C–H stretches of fluoroacetonitrile with 3 quanta

In fluoroacetonitrile (SMILES N#CCF), take 2 C–H bonds that share their C atom, and no other motion. With Δrᵢ a bond's extension and Morse parameters a = 1.95 Å⁻¹, let xᵢ = aᵢΔrᵢ ∈ ℝ, pᵢ = −i∂/∂xᵢ and yᵢ = 1 − exp(−xᵢ). Masses, angles and B3LYP/def2-SVP force constants, rounded, give in cm⁻¹

H = 68.9(p₁² + p₂²) − 3.4p₁p₂ + 34500(y₁² + y₂²) + 600y₁y₂.

With eigenvalues E₀ ≤ E₁ ≤ … counted by multiplicity, enclose the cluster E₆ to E₉, in which the bonds share 3 quanta. All claims are about this model, not about experiment.

Bounds, including derived ones and the highest Ritz value, are rounded outwards (lower ones down, upper ones up), and the fraction paid for each cross term is rounded up. Percentages come from the printed numbers.

Uncoupled, the Morse levels are 3083.537(v + ½) − 68.9(v + ½)². In products of those states the cluster's diagonal energies are 11475.0 for |30⟩, |03⟩; 11753.0 for |21⟩, |12⟩. Moving one quantum gives elements such as ⟨30|H|21⟩ = −36.9 and ⟨21|H|12⟩ = −42.7; for harmonic bonds 1 and 2 with a single quantum it would be −1.7·22.38 + 300/22.38 = −24.6, where 22.38 is √(34500/68.9). The eigenvalues of this block are the usual local-mode estimate, and are not bounds.

To count levels, pay for each cross term out of its two squares (2|ab| ≤ a² + b²). That leaves 0.975 of the pᵢ² terms and 0.991 of the yᵢ² terms, so H is at least a sum of Morse oscillators with levels 3031.016(v + ½) − 67.1775(v + ½)². It gives E₆ ≥ 11284.3, which is 183 too low. But it has just 10 states with at most 3 quanta, and the lowest of the others, |04⟩, proves E₁₀ ≥ 13777.9.

That is 1978 above the highest Ritz value in those 10 products, 11800.32, so Temple's inequality, with that Ritz vector's variance, gives E₉ ≥ 11793.74. For the other levels it would divide by spacings inside the cluster. Lehmann's method needs only the outer gap: if (H − λ)(H − 13777.9) is negative on a j-dimensional space, then E_(10−j) > λ. The table gives the distance between Lehmann's and Ritz's bounds before rounding (but with their floating-point margins), for three levels and for the widest in the cluster, which is also given relative to the cluster's spread of 331.

quanta in the basis | functions | E₀ | E₆ | E₉ | widest | widest/spread | time
≤ 3 | 10 | 0.0017 | 4.0 | 6.6 | 6.8 | 2.1% | 20 ms
≤ 5 | 21 | 1.9×10⁻⁵ | 0.71 | 0.55 | 1.4 | 0.42% | 30 ms
≤ 7 | 36 | 6.0×10⁻⁷ | 0.019 | 0.013 | 0.025 | 0.0076% | 40 ms
≤ 9 | 55 | 1.5×10⁻⁷ | 0.00072 | 0.00054 | 0.00074 | 0.00022% | 50 ms

The best enclosures are 3048.96739 ≤ E₀ ≤ 3048.96740 and the following. The last column is the Ritz state's weight on products with all quanta in one bond, uncertified.

level | enclosure | block's eigenvalue | which is | weight
E₆ | [11467.1651, 11467.1659] | 11468.74 | too high | 0.97
E₇ | [11469.6527, 11469.6535] | 11471.24 | too high | 0.99
E₈ | [11714.7306, 11714.7315] | 11716.44 | too high | 0.03
E₉ | [11797.9896, 11797.9902] | 11799.55 | too high | 0.01

The same calculation encloses the lower clusters. The lowest 2 levels of a cluster span [46.002, 46.003] with 1 quantum, [14.900, 14.902] with 2 and [2.4868, 2.4884] with 3. So for these C–H bonds the span provably shrinks from 1 to 3 quanta.

Gaps and ratios use the printed bounds unless stated. Intermediate decimals and uncertified values are each rounded from full precision.